20 free fermions in a polyomino of 16 squares

· · A · ·
B C D E F
G H I J K
L M N O ·
P · · · ·

A to P are unit squares. Spinless fermions fill the lowest 20 levels λₙ of the continuum −∇² in their union, which has hard walls. Bound each level and the total energy. Which level is sin πx sin πy?

Bounds are rounded outwards (lower ones down, upper ones up). Gaps and percentages come from the printed bounds.

With area 16, the Li–Yau bound on the sum is 2π×20²/16 ≥ 157.0. Cutting the region into rectangles, and freeing each side that isn't entirely wall, lowers every level. A rectangle's levels are π² times the sum of (half-waves/length)² along x and y:

piece | size | hard on | levels/π²
A | 1×1 | left, right, top | 1 + (1/2)² = 5/4; too high: 1 + (3/2)² = 13/4
BCGHLM | 2×3 | left, top | (1/4)² + (1/6)² = 13/144; (1/4)² + (1/2)² = 5/16; (3/4)² + (1/6)² = 85/144; (1/4)² + (5/6)² = 109/144; (3/4)² + (1/2)² = 13/16; (3/4)² + (5/6)² = 181/144; (1/4)² + (7/6)² = 205/144; too high: (5/4)² + (1/6)² = 229/144
DEIJNO | 2×3 | bottom | 0 + (1/6)² = 1/36; 0 + (1/2)² = 1/4; (1/2)² + (1/6)² = 5/18; (1/2)² + (1/2)² = 1/2; 0 + (5/6)² = 25/36; (1/2)² + (5/6)² = 17/18; 1 + (1/6)² = 37/36; 1 + (1/2)² = 5/4; 0 + (7/6)² = 49/36; too high: (1/2)² + (7/6)² = 29/18
FK | 1×2 | right, bottom, top | (1/2)² + (1/2)² = 1/2; (1/2)² + 1 = 5/4; too high: (1/2)² + (3/2)² = 5/2
P | 1×1 | left, right, bottom | 1 + (1/2)² = 5/4; too high: 1 + (3/2)² = 13/4

Hard partitions raise every level:

piece | size | levels/π²
A, P | 1×1 | 1 + 1 = 2; too high: 1 + 2² = 5
BCDEGHIJLMNO | 4×3 | (1/4)² + (1/3)² = 25/144; (1/2)² + (1/3)² = 13/36; (1/4)² + (2/3)² = 73/144; (3/4)² + (1/3)² = 97/144; (1/2)² + (2/3)² = 25/36; (3/4)² + (2/3)² = 145/144; (1/4)² + 1 = 17/16; 1 + (1/3)² = 10/9; (1/2)² + 1 = 5/4; 1 + (2/3)² = 13/9; (3/4)² + 1 = 25/16; (5/4)² + (1/3)² = 241/144; (1/4)² + (4/3)² = 265/144; 1 + 1 = 2; (5/4)² + (2/3)² = 289/144; (1/2)² + (4/3)² = 73/36; too high: (3/4)² + (4/3)² = 337/144
FK | 1×2 | 1 + (1/2)² = 5/4; 1 + 1 = 2; too high: 1 + (3/2)² = 13/4

Crouzeix–Raviart levels μₙ on triangles of diameter at most h give 1/λₙ ≤ 1/μₙ + (0.1893h)² (Liu). This proves λ₂₃ ≥ 23.2, which lets the Lehmann–Goerisch method turn 22 piecewise polynomial Ritz functions into lower bounds. Level by level, there are four lower bounds and two upper ones:

n | ≥ cut | ≥ enclosing 5×5 box | ≥ Liu | ≥ Lehmann | ≤ Ritz | ≤ partitioned
1 | 0.27 | 0.78 | 1.53 | 1.54768 | 1.54770 | 1.72
2 | 0.89 | 1.97 | 2.99 | 3.01454 | 3.01456 | 3.57
3 | 2.46 | 1.97 | 4.62 | 4.66017 | 4.66019 | 5.01
4 | 2.74 | 3.15 | 4.94 | 4.98030 | 4.98032 | 6.65
5 | 3.08 | 3.94 | 6.39 | 6.45865 | 6.45868 | 6.86
6 | 4.93 | 3.94 | 7.35 | 7.41351 | 7.41353 | 9.94
7 | 4.93 | 5.13 | 9.26 | 9.38365 | 9.38370 | 10.49
8 | 5.82 | 5.13 | 9.43 | 9.54230 | 9.54234 | 10.97
9 | 6.85 | 6.71 | 10.63 | 10.77613 | 10.77619 | 12.34
10 | 7.47 | 6.71 | 11.01 | 11.13802 | 11.13807 | 12.34
11 | 8.01 | 7.10 | 11.83 | 11.96632 | 11.96637 | 14.26
12 | 9.32 | 7.89 | 13.61 | 13.80632 | 13.80641 | 15.43
13 | 10.14 | 7.89 | 14.16 | 14.35122 | 14.35131 | 16.52
14 | 12.33 | 9.86 | 14.61 | 14.83905 | 14.83918 | 18.17
15 | 12.33 | 9.86 | 15.66 | 15.86981 | 15.87011 | 19.74
16 | 12.33 | 10.26 | 16.22 | 16.48913 | 16.48929 | 19.74
17 | 12.33 | 10.26 | 18.12 | 18.39384 | 18.39455 | 19.74
18 | 12.40 | 11.44 | 18.67 | 19.00830 | 19.00921 | 19.74
19 | 13.43 | 11.44 | 19.35 | 19.71963 | 19.72098 | 19.81
20 | 14.05 | 12.63 | 19.38 | 19.73917 | 19.73922 | 20.02

Below, bracketing sums the cut and partitioned columns, and the finer Liu row and the last row sum theirs. The other rows are separate runs. Rows with a polynomial degree use Lehmann–Goerisch and Ritz, on meshes that are plain or graded towards the re-entrant corners. Liu's totals are compared with the last upper bound.

method | size | total ≥ | total ≤ | gap/upper | time
bracketing | 5 and 4 pieces | 156 | 264 | 41% | –
Liu, h = 0.50 | 364 edges | 192.1 | – | 18% | 90 ms
Liu, h = 0.13 | 6064 edges | 229.7 | – | 1.5% | 1.1 s
degree 2 | 109 functions | no bound, as Ritz value 22 is 25.40 | 250.6 | – | 10 ms
degree 3 | 259 functions | 227.8 | 234.4 | 2.8% | 40 ms
degree 3, graded | 667 functions | 230.8 | 233.8 | 1.3% | 90 ms
degree 5, graded | 3071 functions | 233.0977 | 233.1020 | 0.0018% | 0.4 s

The function sin πx sin πy vanishes on every grid line, so 2π² = 19.739… is an exact level. Only the enclosure of λ₂₀ contains it, and λ₂₁ ≥ 21.29325, so it is that level, and simple. It has 16 nodal domains, where Courant's theorem allows 20.